A particle in a decomino

A B · ·
C D E F
G H I J

A to J are unit squares. Bound the lowest eigenvalue λ of the continuum −∇² in the lettered region, with ψ = 0 on its walls. Which shared edges matter most to the lower bound?

Bounds are rounded outwards (lower ones down, upper ones up). Gaps, losses and percentages come from the printed bounds.

Enlarging the region lowers λ, so the enclosing 4×3 box gives λ ≥ π²(1/16 + 1/9) ≥ 1.713. Rounding it into a disc of the same area 10 also lowers it (Faber–Krahn), so λ ≥ 2.4048²π/10 ≥ 1.816. Along a wall-to-wall chord of length ℓ, the kinetic energy is at least π²/ℓ² per unit probability. Summed over the axis-parallel chords through a point, 1/ℓ² is 1/16 + 1/9 = 25/144 in C, D, G and H; 1/16 + 1/4 = 5/16 in E, F, I and J; 1/9 + 1/4 = 13/36 in A and B. So λ ≥ 25π²/144 ≥ 1.713.

The inscribed 4×2 rectangle CDEFGHIJ gives λ ≤ 5π²/16 ≤ 3.085. A better trial state mixes the normalized ground states of two rectangles, each extended by zero: u₁ on CDEFGHIJ (4×2, level 3.085) and u₂ on ABCDGH (2×3, level 3.565). Where they overlap, (∫uᵢuⱼ, ∫∇uᵢ·∇uⱼ) is (0.486, 0.834) for u₁u₂. These are rounded to the safe side, and ψ = 5u₁ + 3u₂ has ∫ψ² ≥ 48.58 and ∫|∇ψ|² ≤ 134.23, so λ ≤ 2.764.

Hersch's method gives each shared edge its own number p, and adds p∫ψ² over that edge to the energy on one side and −p∫ψ² on the other, which changes nothing in total. Each square then separates into intervals with these Robin coefficients at their ends (∞ at walls), and λ is at least the lowest square's level. The table gives each interval's two coefficients and its ground state, with rounded constants and coordinates measured within the square, and adds up the exact levels, each rounded down.

square | x ends: ground state | y ends: ground state | level ≥
A | (∞, −0.45): sin(1.22x) | (−0.66, ∞): sin(0.976(1−y)) | 1.479 + 0.953 = 2.432
B | (0.45, ∞): sin(1.81(1−x)) | (−1.27, ∞): sinh(0.925(1−y)) | 3.290 − 0.856 = 2.434
C | (∞, −0.49): sin(1.18x) | (0.5, 0.66): cos(1.03y − 0.45) | 1.382 + 1.051 = 2.433
D | (0.49, 0.74): cos(1.05x − 0.44) | (0.38, 1.27): cos(1.15y − 0.32) | 1.103 + 1.328 = 2.431
E | (−0.74, 0.98): sinh(0.671(1−x) + 0.84) | (0.22, ∞): sin(1.70(1−y)) | −0.451 + 2.888 = 2.437
F | (−0.98, ∞): sin(0.244(1−x)) | (−0.04, ∞): sin(1.54(1−y)) | 0.059 + 2.386 = 2.445
G | (∞, −0.61): sin(1.04x) | (∞, −0.5): sin(1.17y) | 1.082 + 1.358 = 2.440
H | (0.61, 0.25): cos(0.882x − 0.61) | (∞, −0.38): sin(1.28y) | 0.777 + 1.645 = 2.422
I | (−0.25, 1.04): sin(0.646(1−x) + 0.56) | (∞, −0.22): sin(1.42y) | 0.417 + 2.007 = 2.424
J | (−1.04, ∞): sinh(0.348(1−x)) | (∞, 0.04): sin(1.60y) | −0.121 + 2.546 = 2.425

Hence λ ≥ 2.422, set by H. Subdividing tightens this. Each row below uses the optimal p on its grid for the lower bound, and Rayleigh–Ritz with piecewise biquadratic functions for the upper one. Graded parts grow as 1:3:5:… from both ends.

parts per side | numbers p | functions | lower | upper | gap/upper | time
1 | 13 | 27 | 2.431 | 2.567 | 5.3% | 8 ms
2 equal | 66 | 133 | 2.483 | 2.549 | 2.6% | 20 ms
4 equal | 292 | 585 | 2.513 | 2.544 | 1.2% | 40 ms
8 equal | 1224 | 2449 | 2.528 | 2.542 | 0.55% | 0.1 s
8 graded | 1224 | 2449 | 2.5335 | 2.5406 | 0.28% | 0.1 s
16 graded | 5008 | 10017 | 2.5383 | 2.5403 | 0.079% | 0.6 s

The certificate's 2.422 closes 84% of the gap between Faber–Krahn's 1.816 and the upper bound 2.5403.

The undivided squares give 2.431 with optimal p. Here one edge at a time is held at p = 0, a plain Neumann cut, and the others are re-optimized.

edge | size of its best p | λ ≥ | loss
B–D | 1.27 | 2.098 | 0.333
D–E | 0.74 | 2.224 | 0.207
C–D | 0.49 | 2.322 | 0.109
D–H | 0.38 | 2.350 | 0.081
I–J | 1.04 | 2.369 | 0.062
E–F | 0.98 | 2.379 | 0.052
G–H | 0.61 | 2.381 | 0.050
A–C | 0.66 | 2.383 | 0.048
C–G | 0.51 | 2.398 | 0.033
A–B | 0.46 | 2.410 | 0.021
E–I | 0.22 | 2.415 | 0.016
H–I | 0.25 | 2.418 | 0.013
F–J | 0.04 | 2.431 | <0.001